Two-sided bounds for a Dirac particle in a half-screened charge

In the continuum in three dimensions (ħ = c = 1, unit mass), the radial Dirac equations are G′ + κG/r = (1 + E − V)F and F′ − κF/r = (1 − E + V)G, with V = −0.15(1 + e^(−0.2r))/r. The less singular solution is taken at r = 0. Bound the lowest level above −1 for κ = −1 (1s1/2), κ = −2 (2p3/2) and κ = 1 (2p1/2). Errors are relative to the binding energy 1 − E.

Bounds are rounded outwards (lower ones down, upper ones up). Errors come from the printed numbers.

Eliminating F shows that Q = ∫[(G′ + κG/r)²/(1 + E − V) + (1 − E + V)G²] dr vanishes on an eigenfunction. Its denominator is positive for E > −1, as V ≤ 0. Completing the square with any guess y(r) for −F/G gives Q ≥ ∫(1 + y²)(L − E)G² dr, where L = V + (1 − y² + y′ − 2κy/r)/(1 + y²). So E ≥ inf L. Since Q falls as E rises, any G with Q < 0 at a trial energy under 1 puts a level below it (Talman's minimax). Averages are taken in G². From a simple start, and with coefficients from convex optimization, each step adds the term that does best and can be rounded and proved in interval arithmetic, with near ties going to the shorter formula. A few of the others, picked by rank, are compared with it, using unrounded and uncertified optima. The tables give L at a few radii, the lower bound's error, and the time to round and prove it. Errors are measured from the middle of a validated node count's interval.

Take κ = −1 (1s1/2). As V ≥ −0.3/r, E ≥ √(1 − 0.3²) ≥ 0.9539 (74%).
1. With y = 0.154, L = V + (0.976284 + 0.308/r)/1.023716 ≥ 0.9536, tightest at r = ∞.
2. Adding r/(10 + r) removes 99% of the error. That gain would be 99.6% as large with 1/(20 + r) and 31% with r/√(0.25 + r²). With y = 0.155 − 0.0452r/(10 + r), y′ + 2y/r = 0.31/r − 0.0904(15 + r)/(10 + r)² and L ≥ 0.97338, tightest at r ≈ 2.5 and 14.
3. Adding e^(−0.5r) removes 94% of the error. That gain would be 95% as large with 1/(5 + r) and 46% with r/(400 + r²). With y = 0.15573 − 0.047356r/(10 + r) − 0.00219e^(−0.5r), y′ + 2y/r = 0.31146/r − 0.094712(15 + r)/(10 + r)² + 0.001095(r − 4)e^(−0.5r)/r and L ≥ 0.9734967, tightest at r ≈ 2.7 and 9.0.
4. Adding r e^(−0.05r) removes 41% of the error. That gain would be 99% as large with r/(400 + r²) and 46% with r/√(25 + r²). With y = 0.15536 − 0.0413r/(10 + r) − 0.001824e^(−0.5r) − 0.0004295r e^(−0.05r), y′ + 2y/r = 0.31072/r − 0.0826(15 + r)/(10 + r)² + 0.000912(r − 4)e^(−0.5r)/r + 0.000021475(r − 60)e^(−0.05r) and L ≥ 0.9734999, tightest at r ≈ 2.7 and 9.6.
A node count gives 0.97350457 < E < 0.97350458.
step | L(0.7) | L(2.3) | L(4.8) | L(8.7) | L(20) | error | time
1 | 0.9829 | 0.9781 | 0.9731 | 0.9680 | 0.9611 | 75% | 20 ms
2 | 0.97497 | 0.97339 | 0.97348 | 0.97345 | 0.97346 | 0.47% | 70 ms
3 | 0.9735446 | 0.9734977 | 0.9735020 | 0.9734972 | 0.973709 | 0.030% | 0.3 s
4 | 0.9735314 | 0.9735006 | 0.9735042 | 0.9735007 | 0.9735789 | 0.018% | 0.4 s
G = r e^(−0.29r) has ⟨V⟩ = −34249/507000 ≈ −0.0675523 and ⟨0.29²/(1.97371 − V)⟩ ≈ 0.0412526, whose sum is below −0.02629, so E ≤ 0.97371 (0.78%). G = r^0.93 e^(−0.266r) has ⟨V⟩ ≈ −0.06660031 and ⟨(0.07/r + 0.266)²/(1.973529 − V)⟩ ≈ 0.04012928, whose sum is below −0.026471, so E ≤ 0.973529 (0.092%). The Schrödinger equation gives about 0.974321, rest mass included, which these bounds exclude even without the node count.

Take κ = −2 (2p3/2). As V ≥ −0.3/r, E ≥ √(1 − (0.3/2)²) ≥ 0.98868 (268%).
1. With y = 0.076, L = V + (0.994224 + 0.304/r)/1.005776 ≥ 0.98851, tightest at r = ∞.
2. Adding 1/(1 + r) removes 99% of the error. That gain would be 99.8% as large with r/(5 + r). With y = 0.0366 + 0.17/(1 + r), y′ + 4y/r = 0.1464/r + 0.17(4 + 3r)/(r(1 + r)²) and L ≥ 0.996876, tightest at r ≈ 29.
3. Adding r e^(−0.2r) removes 79% of the error. That gain would be 64% as large with r/√(100 + r²). With y = 0.0384 + 0.1055/(1 + r) + 0.00241r e^(−0.2r), y′ + 4y/r = 0.1536/r + 0.1055(4 + 3r)/(r(1 + r)²) + 0.000482(25 − r)e^(−0.2r) and L ≥ 0.996916, tightest at r ≈ 22.
A node count gives 0.996926823 < E < 0.996926824.
step | L(7) | L(16) | L(28) | L(44) | L(70) | error | time
1 | 1.00498 | 0.99765 | 0.99393 | 0.99197 | 0.99069 | 274% | 20 ms
2 | 0.996916 | 0.996947 | 0.996877 | 0.996916 | 0.997012 | 1.7% | 0.1 s
3 | 0.996968 | 0.996927 | 0.996917 | 0.996918 | 0.996935 | 0.35% | 0.2 s
G = r² e^(−0.086r) has ⟨V⟩ ≈ −0.00674478 and ⟨0.086²/(1.996947 − V)⟩ ≈ 0.00369121, whose sum is below −0.003053, so E ≤ 0.996947 (0.66%). G = r^1.76 e^(−0.0763r) has ⟨V⟩ ≈ −0.0068438621 and ⟨(0.24/r + 0.0763)²/(1.99692762 − V)⟩ ≈ 0.0037714817, whose sum is below −0.00307238, so E ≤ 0.99692762 (0.026%).

Take κ = 1 (2p1/2).
1. With y = −1.35 + 1.39r/(1 + r), y′ − 2y/r = 2.7/r − 1.39(1 + 2r)/(1 + r)² and L ≥ 0.99669, tightest at r ≈ 9.7 and 41.
2. Adding r/(25 + r²) removes 80% of the error. That gain would be 89% as large with r/√(1 + r²). With y = −1.72 + 1.7586r/(1 + r) + 0.339r/(25 + r²), y′ − 2y/r = 3.44/r − 1.7586(1 + 2r)/(1 + r)² − 0.339(25 + 3r²)/(25 + r²)² and L ≥ 0.996844, tightest at r ≈ 29.
3. Adding e^(−r) removes 37% of the error. That gain would be 89% as large with r/(10000 + r²). With y = −1.754 + 1.7927r/(1 + r) + 0.3656r/(25 + r²) − 0.26e^(−r), y′ − 2y/r = 3.508/r − 1.7927(1 + 2r)/(1 + r)² − 0.3656(25 + 3r²)/(25 + r²)² + 0.26(2 + r)e^(−r)/r and L ≥ 0.996858, tightest at r ≈ 9.4 and 30.
A node count gives 0.996881874 < E < 0.996881875.
step | L(6) | L(15) | L(27) | L(43) | L(70) | error | time
1 | 0.99765 | 0.99677 | 0.99672 | 0.99670 | 0.99672 | 6.2% | 0.2 s
2 | 0.996888 | 0.996868 | 0.996845 | 0.996863 | 0.996910 | 1.2% | 0.4 s
3 | 0.997025 | 0.996884 | 0.996860 | 0.996871 | 0.996911 | 0.77% | 0.4 s
G = r² e^(−0.088r) has ⟨V⟩ ≈ −0.00691684 and ⟨(3/r − 0.088)²/(1.996913 − V)⟩ ≈ 0.00382891, whose sum is below −0.003087, so E ≤ 0.996913 (1.0%). G = r^1.7 e^(−0.0756r) has ⟨V⟩ ≈ −0.0070505631 and ⟨(2.7/r − 0.0756)²/(1.99688214 − V)⟩ ≈ 0.0039326986, whose sum is below −0.00311786, so E ≤ 0.99688214 (0.0085%).

Without the node counts, the best bounds above put E(−2) − E(−1) between 0.023387 and 0.023428, and E(1) − E(−2) between −0.000070 and −0.000033, which fixes the sign of this spin–orbit splitting.